Extended Bose–Hubbard model on the chain at fixed chemical potential: moment bootstrap

Each site of the infinite chain holds any number of bosons, n = b†b. A site has 2 neighbours.
H = −Σ_⟨ij⟩ (b_i†b_j + h.c.) + 2 Σ_⟨ij⟩ n_i n_j + 8 Σ n_i(n_i − 1) − 14 Σ n_i.
Bound e, the lowest energy per site over all particle numbers.

Bounds and proved ranges are rounded outwards (lower ends down, upper ends up). Gaps come from the rounded bounds.

For a first lower bound, dropping (b_i − b_j)†(b_i − b_j) ≥ 0 and n_i n_j ≥ 0 from every bond leaves 8n(n − 1) − 16n on each site. For n = 0, 1, 2, … this convex function starts 0, −16, −16, 0, so e ≥ −16.

Trial states give the upper bounds −12 from mean-field theory, which has n = 1; −12.21140 from a product of clusters of 4 sites; −12.14031, −12.28275, −12.28277 and −12.28278 from matrix-product states of bond dimension 2, 4, 8 and 12.

The bootstrap works with the moments of a large periodic lattice's ground state, which stays a ground state when averaged over the space group, complex conjugation and the global phase. Let 1 be a neighbour of site 0, and average over the choices. Then
e = −14⟨n⟩ + 8⟨b†²b²⟩ − 2⟨b₀†b₁⟩ + 2⟨n₀n₁⟩.
Minimizing this under constraints that the ground state obeys gives a lower bound. For any operators O, the matrix ⟨O†O′⟩ is positive (positivity), and ⟨[H, O]⟩ = 0 (stationarity). As no O can lower the energy, the matrix G(O, O′) = ½⟨O†[H, O′] + O′†[H, O]⟩ is positive too (stability). For example,
G(b, b) = 14⟨n⟩ − 16⟨b†²b²⟩ + 2⟨b₀†b₁⟩ − 4⟨n₀n₁⟩
G(b†, b†) = −14 + 22⟨n⟩ + 16⟨b†²b²⟩ − 2⟨b₀†b₁⟩ + 4⟨n₀n₁⟩
G(n, n) = 2⟨b₀†b₁⟩
G(b², b²) = 12⟨b†²b²⟩ − 32⟨b†³b³⟩ + 4⟨b₀†²b₀b₁⟩ − 8⟨b₀†²b₁†b₀²b₁⟩
G(b†b², b†b²) = −2⟨b†²b²⟩ − 34⟨b†³b³⟩ − 16⟨b†⁴b⁴⟩ + 4⟨b₀†²b₀b₁⟩ − 4⟨b₀†²b₁†b₀²b₁⟩ + 2⟨b₀†³b₀²b₁⟩ − 4⟨b₀†³b₁†b₀³b₁⟩
G(b†², b†²) = −24 + 160⟨n⟩ + 180⟨b†²b²⟩ + 32⟨b†³b³⟩ − 8⟨b₀†b₁⟩ + 32⟨n₀n₁⟩ − 4⟨b₀†²b₀b₁⟩ + 8⟨b₀†²b₁†b₀²b₁⟩
G(b, b†b²) = −2⟨b†²b²⟩ − 16⟨b†³b³⟩ + 2⟨b₀†²b₀b₁⟩ − 4⟨b₀†²b₁†b₀²b₁⟩

The first rung is positivity for the operators 1, b₀², b₀³, and b, b† and n on site 0 and its 2 neighbours. Later rungs add stationarity and stability, which grow with the moments in use, and these groups of operators with their adjoints (not counting any that the first rung has):
hops (16 operators): b_i†b_j, n_j on bonds with an end within two steps
far (24 operators): b within seven steps
two-step (6 operators): b_i†b_k for two-step paths that contain site 0
cubics (70 operators): b_i, n_i b_i, n_i b_j, b_i†b_j² on the hops' bonds
pairs (25 operators): b_i², b_i b_j there
quartics (37 operators): b_i†²b_i², b_i†²b_i b_j, n_i n_j there
integers: ⟨O†(n₀ − m)(n₀ − m − 1)O′⟩ is positive, for m = 0…3 and O of degree 2 or less
Each dual certificate is checked in interval arithmetic. Its residual is controlled by a priori bounds ⟨b†ᵏbᵏ⟩ ≤ 2.0, 2.0, 1.2, 0.30, … for k = 1, 2, …, which follow from G(bᵏ, bᵏ) ≥ 0.

Each row keeps the earlier constraints. Where there was a choice, the first column shows the gap that each candidate would leave, and the best was taken. Gaps to −12.28278 are relative to the size of the best trial state's hopping energy, which is 0.560.
gap if added | added | moments | largest matrix | e ≥ | gap | seconds (other candidates excluded)
– | first rung | 7 | 4 | −14.40001 | 378% | 0.02
– | stationarity and stability | 13 | 4 | −14.40001 | 378% | 0.02
hops 43%, far 378%, two-step 277%, cubics 89%, pairs 378%, quartics 307%, integers 286% | hops | 83 | 20 | −12.52604 | 43% | 0.06
far 43%, two-step 37%, cubics 40%, pairs 43%, quartics 7.2%, integers 32% | quartics | 228 | 57 | −12.32284 | 7.2% | 0.2
far 7.1%, two-step 3.3%, cubics 3.0%, pairs 7.1%, integers 4.8% | cubics | 843 | 57 | −12.29938 | 3.0% | 2
far 2.8%, two-step 1.3%, pairs 2.7%, integers 2.1% | two-step | 908 | 63 | −12.29026 | 1.3% | 2
far 1.3%, pairs 1.3%, integers 0.63% | integers | 966 | 63 | −12.28630 | 0.63% | 3
far 0.58%, pairs 0.48% | pairs | 1058 | 63 | −12.28547 | 0.48% | 4
– | far | 1223 | 63 | −12.28526 | 0.44% | 5
The last rung has 93 stationarity equations. Its gap is 36% without stability, 3.1% without hops, 1.6% without quartics, 1.6% without two-step, 1.4% without cubics, 1.3% without integers, 0.67% without stationarity, 0.58% without pairs and 0.48% without far.

Some optimal moments of the first and last rungs follow. They are uncertified, and quantities at an optimum use their unrounded values. Extremizing a moment on the last rung, with the energy held below the best trial state's, proves a range for it. A dash marks a first-rung moment that isn't in e, or a range that wasn't calculated.
moment | first rung | last rung | proved range
⟨n⟩ | 1.2000 | 1.0006 | 0.9994 to 1.0028
⟨b†²b²⟩ | 0.2400 | 0.0407 | 0.0385 to 0.0450
⟨b₀†b₁⟩ | 1.200 | 0.283 | 0.274 to 0.292
⟨n₀n₁⟩ | 1.440 | 0.982 | –
⟨b†³b³⟩ | – | 0.0004 | –
At the last optimum, G(b, b†b²)² ≤ G(b, b) G(b†b², b†b²) reads 0.119² ≤ 10.0 × 0.408. The bounds leave open whether the density is exactly 1. In all, −12.28526 ≤ e ≤ −12.28278.

With stationarity, stability, hops, quartics and cubics added, at other chemical potentials:
coefficient of Σ n | e ≥ | trial state's e | ⟨n⟩
−6 | −4.369 | −4.282 | 0.81 to 1.01
−10 | −8.309 | −8.282 | 0.977 to 1.004
−18 | −16.82 | −16.62 | 1.12 to 1.46
−22 | −22.59 | −22.29 | 1.38 to 1.77